Bottom of the lowest band, from local energies, in a monoclinic lattice with space group P2₁/c

A particle in the infinite continuum has H = −∇² + V, where

V = −1.5 C₁ + C₂ + 1.5 C₃
C₁ = cos x
C₂ = sin x sin y
C₃ = cos y cos z

The coordinates are the phases bᵢ·r of the cell's reciprocal basis, so ∇² = ∂x² + 0.5∂x∂z + 1.25∂y² + 1.5∂z², with energies in units of ħ²b₁²/2m. Reciprocal vectors G = (h, j, l) have integer entries, and |G|² = h² + 0.5hl + 1.25j² + 1.5l². Bound the least energy E₀, which is measured from V's mean.

Bounds are rounded outwards (lower ones down, upper ones up). Percentages come from the printed numbers.

Term by term V ≥ −(1.5×1 + 1×1 + 1.5×1) = −4, and subdividing the cell proves V ≥ v = −3.01. To improve on E₀ ≥ −3.01, write H = (∇ + ∇S)†·(∇ + ∇S) + ε, with S real and periodic. Here ε = V + ∇²S − |∇S|² is the local energy of exp(−S). The first term is nonnegative and annihilates exp(−S), so min ε ≤ E₀ ≤ max ε (Barta).

Build S from C₁, C₂ and C₃. Each symmetrized wave C below has −∇²C = tC, so its coefficient in ∇Cᵢ·∇Cⱼ is that in CᵢCⱼ times (tᵢ + tⱼ − t)/2.

wave | t | size at most
C₁ | 1 | 1
C₂ | 2.25 | 1
C₃ | 2.75 | 1
C₄ = cos(x − z) cos y | 3.25 | 1
C₅ = cos 2x | 4 | 1
C₆ = cos(x + z) cos y | 4.25 | 1
C₇ = cos 2y | 5 | 1
C₈ = sin 2x sin y | 5.25 | 1
C₉ = cos 2z | 6 | 1
C₁₀ = sin(x − z) sin 2y | 7 | 1
C₁₁ = sin(x + z) sin 2y | 8 | 1
C₁₂ = cos 2x cos 2y | 9 | 1
C₁₃ = cos 2y cos 2z | 11 | 1

C₁² = 1/2 + (1/2) C₅, so |∇C₁|² = 1/2 − (1/2) C₅
C₁C₂ = (1/2) C₈, so ∇C₁·∇C₂ = −(1/2) C₈
C₁C₃ = (1/2) C₄ + (1/2) C₆, so ∇C₁·∇C₃ = (1/8) C₄ − (1/8) C₆
C₂² = 1/4 − (1/4) C₅ − (1/4) C₇ + (1/4) C₁₂, so |∇C₂|² = 9/16 − (1/16) C₅ + (1/16) C₇ − (9/16) C₁₂
C₂C₃ = (1/4) C₁₀ + (1/4) C₁₁, so ∇C₂·∇C₃ = −(1/4) C₁₀ − (3/8) C₁₁
C₃² = 1/4 + (1/4) C₇ + (1/4) C₉ + (1/4) C₁₃, so |∇C₃|² = 11/16 + (1/16) C₇ − (1/16) C₉ − (11/16) C₁₃

For S = s₁C₁ + s₂C₂ + s₃C₃, ε has mean −0.5 s₁² − 0.5625 s₂² − 0.6875 s₃², and its terms include C₁ times −1.5 − s₁, C₂ times 1 − 2.25 s₂ and C₃ times 1.5 − 2.75 s₃.

The coefficients −1.5, 4/9 and 6/11 would make ∇²S cancel V. Tuned for a term-by-term estimate, S = −0.15 C₁ + 0.44 C₂ + 0.54 C₃ gives
ε = −0.320625 − 1.35 C₁ + 0.01 C₂ + 0.015 C₃ + 0.02025 C₄ + 0.02335 C₅ − 0.02025 C₆ − 0.030325 C₇ − 0.066 C₈ + 0.018225 C₉ + 0.1188 C₁₀ + 0.1782 C₁₁ + 0.1089 C₁₂ + 0.200475 C₁₃.
The waves add up to at most 2.1598 in size, so E₀ ≥ −2.481.

Tuned for the true minimum, S = −0.64 C₁ + 0.24 C₂ + 0.43 C₃ gives
ε = −0.36431875 − 0.86 C₁ + 0.46 C₂ + 0.3175 C₃ + 0.0688 C₄ + 0.2084 C₅ − 0.0688 C₆ − 0.01515625 C₇ − 0.1536 C₈ + 0.01155625 C₉ + 0.0516 C₁₀ + 0.0774 C₁₁ + 0.0324 C₁₂ + 0.12711875 C₁₃.
Subdivision proves −1.303 ≤ ε ≤ 1.18 everywhere.

Since min ε is concave in S, it can be maximized numerically, and then proved by subdivision. The listed waves join S in order of their terms' sizes in the last ε above. The shortfall is measured from the upper end of −0.9655 ≤ E₀ ≤ −0.9654, which Ritz's method and a Schur complement give in 532 fully symmetric functions (the ground state is positive, so it has that symmetry).

waves in S | rounded coefficients of C₁, C₂, C₃ | E₀ ≥ | relative shortfall | time
C₁, C₂ and C₃ | −0.64, 0.24, 0.44 | −1.303 | 35% | 0.1 s
+ C₅, C₈ | −0.87, 0.27, 0.43 | −1.220 | 26% | 0.1 s
+ C₄, C₁₁, C₁₃ | −0.85, 0.29, 0.48 | −1.071 | 11% | 0.7 s
+ C₆, C₇, C₉, C₁₀, C₁₂ | −0.89, 0.33, 0.50 | −1.034 | 7.1% | 1.8 s
+ 13 more from the previous row's ε | −1.0, 0.36, 0.51 | −0.990 | 2.5% | 0.7 s

Add one wave to C₁, C₂ and C₃ and optimize again, for six of the ten others. C₄ with a rounded coefficient of 0.033 gives E₀ ≥ −1.218 (removing 25% of the shortfall), C₅ with 0.047 gives −1.226 (23%), C₆ with −0.022 gives −1.235 (20%) and C₁₃ with 0.014 gives −1.199 (31%). C₈ and C₁₁ each remove little or nothing.

Second-order perturbation theory gives −1.5²×(1/2)/1 − 1²×(1/4)/2.25 − 1.5²×(1/4)/2.75 ≈ −1.441, which is provably too low, by about 49% of |E₀|.